Glauber dynamics of a soft Widom–Rowlinson mixture on the honeycomb lattice

Every site of the honeycomb lattice (each site has 3 neighbours) has a particle A or B, or none (0). A configuration's weight has a factor 1/2 per bond that joins A to B. At rate 1 each site is redrawn given the rest. Bound the generator's least nonzero decay rate Δ, for all large periodic systems whose sides are multiples of 6 cells.

All bounds and ranges are rounded outwards (lower limits down, upper ones up). The percentage width comes from the printed bounds.

Dobrushin's bound. A one-site difference between two coupled copies heals at rate 1. It spreads to a neighbour no faster than its influence, the total variation by which it changes that neighbour's law. So Δ ≥ 1 − Σ influence. Throughout, outside neighbours are treated as independent, even if shared or adjacent, which only adds cases. A site's law, as one neighbour (the partner) changes, with one row for each value of its odds, up to symmetry:
other neighbours | odds A:0:B without the partner | odds if the partner is A, 0, B | influence
AB | 1:2:1 | 2:4:1, 1:2:1, 1:4:2 | 1/7
00 | 1:1:1 | 2:2:1, 1:1:1, 1:2:2 | 1/5
A0 | 2:2:1 | 4:4:1, 2:2:1, 1:2:1 | 7/36
AA | 4:4:1 | 8:8:1, 4:4:1, 2:4:1 | 22/119
Here 1 − (3·1/5) gives Δ ≥ 2/5.

Pairs. Minus the generator is a sum H of projectors hₓ = 1 − (conditional average over site x), which commute unless adjacent, so H² ≥ H + Σ{h,h′} over bonds. Also {h,h′} ≥ −c(h + h′), with c the two sites' maximal correlation given the rest. The largest distinct values:
their odds without each other | joint weights | c²
1:1:1, 1:1:1 | [[2,2,1], [2,2,2], [1,2,2]] | 1/25
So the largest c equals the largest influence, and this gains nothing on Dobrushin.

The coefficient of h may depend on the other sites, which h leaves alone. An exact check shows {h,h′} + ah + a′h′ ≥ 0 with these a, listed by the site's odds without its partner, for partner A, 0, B:
4:4:1 → 0.18, 0.14, 0.21; 2:2:1 → 0.2, 0.16, 0.2; 1:2:1 → 0.17, 0.13, 0.17; 1:2:2 → 0.2, 0.16, 0.2; 1:4:4 → 0.21, 0.14, 0.18; 1:1:1 → 0.22, 0.18, 0.22
Over its bonds, a site's a add up, for example, to 0.14 + 2·0.2 = 0.54 amid AA0; 0.21 + 2·0.17 = 0.55 amid AAB; 2·0.16 + 0.22 = 0.54 amid A00; 0.2 + 0.13 + 0.2 = 0.53 amid A0B; 2·0.17 + 0.21 = 0.55 amid ABB; 3·0.18 = 0.54 amid 000; 2·0.16 + 0.22 = 0.54 amid 00B; 2·0.2 + 0.14 = 0.54 amid 0BB. The largest possible sum is 0.55, so Δ ≥ 0.45.

Clusters. A semidefinite program shares the products in H² among the bonds and the connected sets of k sites, so that each set's Σb{h,h′} + Σah is ≥ 0 for every boundary. Then Δ ≥ 1 − Σa, summed over the sets that contain a site.
k | shapes | boundary cases | Δ ≥ (each a constant) | Δ ≥ (each a depends on the neighbours) | unknowns in the latter | seconds
2 | 1 | 21 | 0.399 | 0.473 | 18 | 0.04
3 | 1 | 84 | 0.432 | 0.491 | 56 | 1
Without the positive products of non-neighbours, k = 3 gives 0.486.

Upper bound. Δ ≤ ⟨H²⟩/⟨H⟩ for any test function. Take Σεₓuₓ, with u = 1, 0, −1 on A, 0, B and ε of one sign. With dₓ = hₓuₓ, the ratio is 1 + 2Σ_bonds Re(ε*ε′)⟨dd′⟩/Σ_sites |ε|²⟨d²⟩. Each average lies between its extremes over all boundary conditions of a surrounding patch:
patch | ⟨d²⟩ | ⟨dd′⟩ | Δ ≤
6 sites (0.01 s) | 0.489 to 0.523 | −0.0883 to −0.0781 | 0.553
10 sites (0.04 s) | 0.501 to 0.508 | −0.0853 to −0.08 | 0.528
12 sites (0.2 s) | 0.502 to 0.507 | −0.084 to −0.0811 | 0.521
Per cell, the last is 1 + (−6·0.0811)/(2·0.507). So 0.491 ≤ Δ ≤ 0.521, a width of 5.8% of the upper bound.